Vibrational levels v = 0 to 6 of ³¹P²H⁺

The ²Π state of ³¹P²H⁺, not rotating and with electron spin ignored, is modelled in cm⁻¹ on the whole line by

H = −22.82 d²/dx² + V, V = 32430y² − 200y³ + 1600y⁴ − 600y⁵, y = 1 − e⁻ˣ < 1.

Here x = 1.6(r − 1.425) for a bond length r in Å, and the reduced mass 1.8911 u gives the kinetic coefficient K = 22.82. V was fitted to CCSD(T)/def2-TZVPP energies from 1.13 to 2.05 Å (rms error 5 cm⁻¹ about its unrounded minimum) and made to keep a single well outside that range; the rounded numbers define H.

Enclose the eigenvalues E₀ < … < E₆. Could a single Morse curve have these 7 levels? All claims are about this model, not about experiment.

Bounds, including derived ones and any figure marked "at least", are rounded outwards (lower ones down, upper ones up). Unless stated otherwise, widths and differences come from the printed numbers.

A lower bound on E₆ from a trial function needs one on E₇ first. The Morse curve M = 33000(y − 0.0009)² − 58 lies under V, since V − M ≈ 57.97 + 59.4y − 570y² − 200y³ + 1600y⁴ − 600y⁵ is never negative for y ≤ 1 (Sturm's theorem). Its levels, 1734.019(v + ½) − 22.82(v + ½)² − 58, are lower bounds by the min–max principle: E₀ ≥ 803.3, E₁ ≥ 2491.6, E₂ ≥ 4134.4, E₃ ≥ 5731.5, E₄ ≥ 7282.9, E₅ ≥ 8788.7, E₆ ≥ 10248.9 and E₇ ≥ 11663.5.

As trial functions take φ_v = exp(−(37.42 − v)x − 37.96e⁻ˣ) L_v^(74.84 − 2v)(75.92e⁻ˣ), with L a Laguerre polynomial. They are the eigenfunctions of a Morse curve close to 32883(y − 0.00105)², and their mean energies ε and variances σ² are rational. Kato's inequalities, ε − σ²/(β − ε) ≤ E_v ≤ ε + σ²/(ε − α) for E_(v−1) ≤ α < ε < β ≤ E_(v+1), pass each level's best bound so far to its neighbour. Going down, the first step is 10271.3409 − 711.83/(11663.5 − 10271.3409) for E₆. Going up from E₀ ≤ 855.396, the first step is 2533.0895 + 148.7/1677.6935 for E₁.

v | ε | σ² | lower | upper
0 | 855.3956 | 80.02 | 855.347 | 855.396
1 | 2533.0895 | 148.7 | 2532.998 | 2533.179
2 | 4167.7112 | 200.54 | 4167.585 | 4167.834
3 | 5759.0449 | 235.76 | 5758.892 | 5759.194
4 | 7306.8872 | 291.52 | 7306.693 | 7307.076
5 | 8811.0459 | 427.11 | 8810.753 | 8811.330
6 | 10271.3409 | 711.83 | 10270.829 | 10271.829

Lehmann's method uses all functions at once: if (H − λ)(H − 11663.5) is negative on a j-dimensional space, at least j levels lie between λ and 11663.5, and as at most 7 lie below that, E_(7−j) > λ. Take exp(−(31.42 + k)x − 37.96e⁻ˣ) for k = 0, …, N − 1, which span φ₀ to φ₆ at N = 7. With Ritz values from above, the widths for some of the levels, in parts per million of the fundamental (1678 cm⁻¹), are as follows. The first row is the table above, and the others are taken before rounding. Only the first row's time includes optimizing the exponents.

functions | E₀ | E₁ | E₃ | E₄ | E₅ | E₆ | time
one each | 29 | 110 | 180 | 230 | 340 | 600 | 600 ms
N = 7 | 0.024 | 0.43 | 9.9 | 28 | 76 | 290 | 8 ms
N = 11 | <0.001 | <0.001 | <0.001 | 0.0040 | 0.035 | 2.6 | 10 ms
N = 15 | <0.001 | <0.001 | <0.001 | <0.001 | <0.001 | 0.0013 | 20 ms

Combining the same 7 functions divides the width by 1200 for E₀, and by 2.1 for E₆. For v = 3, ε is provably below E_v (by 0.0030), so the mean alone would have been a false upper bound. The best of these enclosures for ³¹P²H⁺, rounded outwards, are:

v | E_v | E_v − 2E_(v−1) + E_(v−2)
0 | [855.3634, 855.3635] | –
1 | [2533.0658, 2533.0659] | –
2 | [4167.7038, 4167.7039] | [−43.0646, −43.0642]
3 | [5759.0479, 5759.0480] | [−43.2941, −43.2937]
4 | [7306.8841, 7306.8842] | [−43.5081, −43.5077]
5 | [8811.0132, 8811.0133] | [−43.7073, −43.7069]
6 | [10271.2504, 10271.2505] | [−43.8921, −43.8917]

A Morse spectrum has equal second differences, so these levels are not one. Extrapolating it from the lowest three gives 15E₂ − 24E₁ + 10E₀ for v = 6. That lies in [10275.6094, 10275.6143], and is too high by at least 4.3 cm⁻¹.

Gaps and ratios use the printed bounds unless stated. Intermediate decimals and uncertified values are each rounded from full precision.